CH₃ torsion in 1-methylpiperidine: the A–E splitting

The CH₃ group of 1-methylpiperidine (SMILES CN1CCCCC1), in one puckered conformation, turns about its C–N bond. In cm⁻¹, on 2π-periodic functions,

H = −5.4 d²/dφ² + V, V = 1528(1 − cos 3φ)/2 − 3(1 − cos 6φ)/2.

V was fitted to MP2/def2-TZVP energies along a relaxed scan, and F = 5.4 comes from the reduced moment of inertia; the rounded numbers define H.

H mixes the waves exp(imφ) only within a class of m modulo 3. Let E_A and E_E be the lowest levels for m ≡ 0 and m ≡ 1, and bound δ = E_E − E_A. All claims are about this model, not about experiment.

Bounds, including derived ones, are rounded outwards (lower ones down, upper ones up). Widths, ratios and the difference of two Ritz values come from the printed numbers.

With c = cos 3φ, V = 761 − 764c + 3c² ≥ 0. The positive function exp(bc) has local energy Hψ/ψ = V + 48.6(bc − b²(1 − c²)). At b = 2.67 that is 414.5355 − 634.238c + 349.4645c², least at c = 0.907, so by Barta's inequality both levels are at least 126.76.

In plane waves the diagonal is 5.4m² + 762.5, and m is coupled to m ± 3 by −382 and to m ± 6 by 0.75. For E_E keep the 7 waves m = −8, −5, −2, 1, 4, 7, 10, whose diagonal entries are 1108.1, 897.5, 784.1, 767.9, 848.9, 1027.1, 1302.5. The lowest eigenvector of this block is about (0.132, 0.338, 0.543, 0.585, 0.426, 0.212, 0.069), and gives E_E ≤ 135.68.

Since V ≥ 0 and E_E ≤ 135.7, on the omitted waves H − E_E is at least the diagonal matrix 5.4m² − 135.7, which is 517.7 at m = −11, 776.9 at m = 13, 922.7 at m = −14 and 1246.7 at m = 16, and larger beyond. Eliminating them (a Schur complement) therefore takes at most Σₘ H_am H_mb/(5.4m² − 135.7) from the block, as a matrix in a and b. The corners lose 382²/517.7 + 0.75²/922.7 = 281.87 at m = −8 and 382²/776.9 + 0.75²/1246.7 = 187.83 at m = 10; the off-diagonal entries beside them lose −0.553 and −0.369, and the diagonal loses 0.00109 at m = −5 and 0.000724 at m = 7. With 127.25 subtracted from its diagonal, the lowered block has the positive pivots 699.0, 562.1, 397.8, 274.8, 192.6, 146.4, 0.11. So E_E ≥ 127.25.

Keeping more waves of least |m| in each class gives (fewer than 3 do not bound δ, and are left out):

waves | E_A | E_E | δ | width/final δ | time
3 | ≤ 246.4 | ≤ 250.9 | no bound | – | 3 ms
5 | [44, 153] | [−91, 156] | [−244, 112] | 6.5×10⁸ | 20 ms
7 | [129.44, 135.01] | [127.25, 135.68] | [−8, 7] | 2.7×10⁷ | 30 ms
9 | [132.56, 132.83] | [132.48, 132.91] | [−0.35, 0.35] | 1300000 | 40 ms
11 | [132.6739, 132.6817] | [132.671, 132.686] | [−0.011, 0.013] | 44000 | 50 ms
13 | [132.67635, 132.67651] | [132.67631, 132.67662] | [−0.00020, 0.00027] | 850 | 90 ms
15 | [132.6763917, 132.6763936] | [132.6763917, 132.6763961] | [−1.9×10⁻⁶, 4.4×10⁻⁶] | 11 | 100 ms
17 | [132.676392149, 132.676392164] | [132.676392694, 132.676392734] | [5.30×10⁻⁷, 5.85×10⁻⁷] | 0.10 | 200 ms
19 | [132.676392151575, 132.676392151653] | [132.67639270162, 132.67639270186] | [5.4996×10⁻⁷, 5.5029×10⁻⁷] | 0.00060 | 200 ms
21 | [132.6763921515855, 132.6763921515859] | [132.6763927016567, 132.6763927016579] | [5.500708×10⁻⁷, 5.500724×10⁻⁷] | 2.9×10⁻⁶ | 200 ms

With 3 waves the omitted floor, 194.4 at |m| = 6, is not above the rounded upper bound 246.4, so E_A has no Schur bound. Barta's bound misses E_A by 5.9, or 1.1×10⁷ times δ, and the Schur bound overtakes it with 7 waves. The two levels' brackets separate with 17 waves. The difference of two Ritz values is no bound: with 15 waves it is 2.5×10⁻⁶. For 1-methylpiperidine the splitting is 16.490 to 16.491 kHz, 1.02×10⁻⁷ of the free rotor's value 5.4 cm⁻¹.

Changing one thing at a time:

change | waves | E_A | δ | lower end/5.500708×10⁻⁷
CD₃ (F = 2.78) | 27 | [95.824, 95.825] | [6.971×10⁻¹¹, 6.973×10⁻¹¹] | 0.000127
CT₃ (F = 1.9) | 33 | [79.445, 79.446] | [9.169×10⁻¹⁴, 9.170×10⁻¹⁴] | 1.67×10⁻⁷
cos 6φ term dropped | 21 | [133.14, 133.15] | [5.38837×10⁻⁷, 5.38840×10⁻⁷] | 0.980
coefficient 1528 lowered to 1300 | 19 | [122.06, 122.07] | [2.771×10⁻⁶, 2.772×10⁻⁶] | 5.04
coefficient 1528 raised to 1800 | 23 | [144.34, 144.35] | [9.189×10⁻⁸, 9.190×10⁻⁸] | 0.167

Without the term in cos 6φ H is Mathieu's operator with q = 1528/48.6 ≈ 31.4403. The deep-well formula 291.6·√(2/π)·q^(3/4)·exp(−4√q) gives 5.613×10⁻⁷, which is 1.04 times the certified 5.38837×10⁻⁷.

Gaps and ratios use the printed bounds unless stated. Intermediate decimals and uncertified values are each rounded from full precision. The final splitting is the row with 21 waves.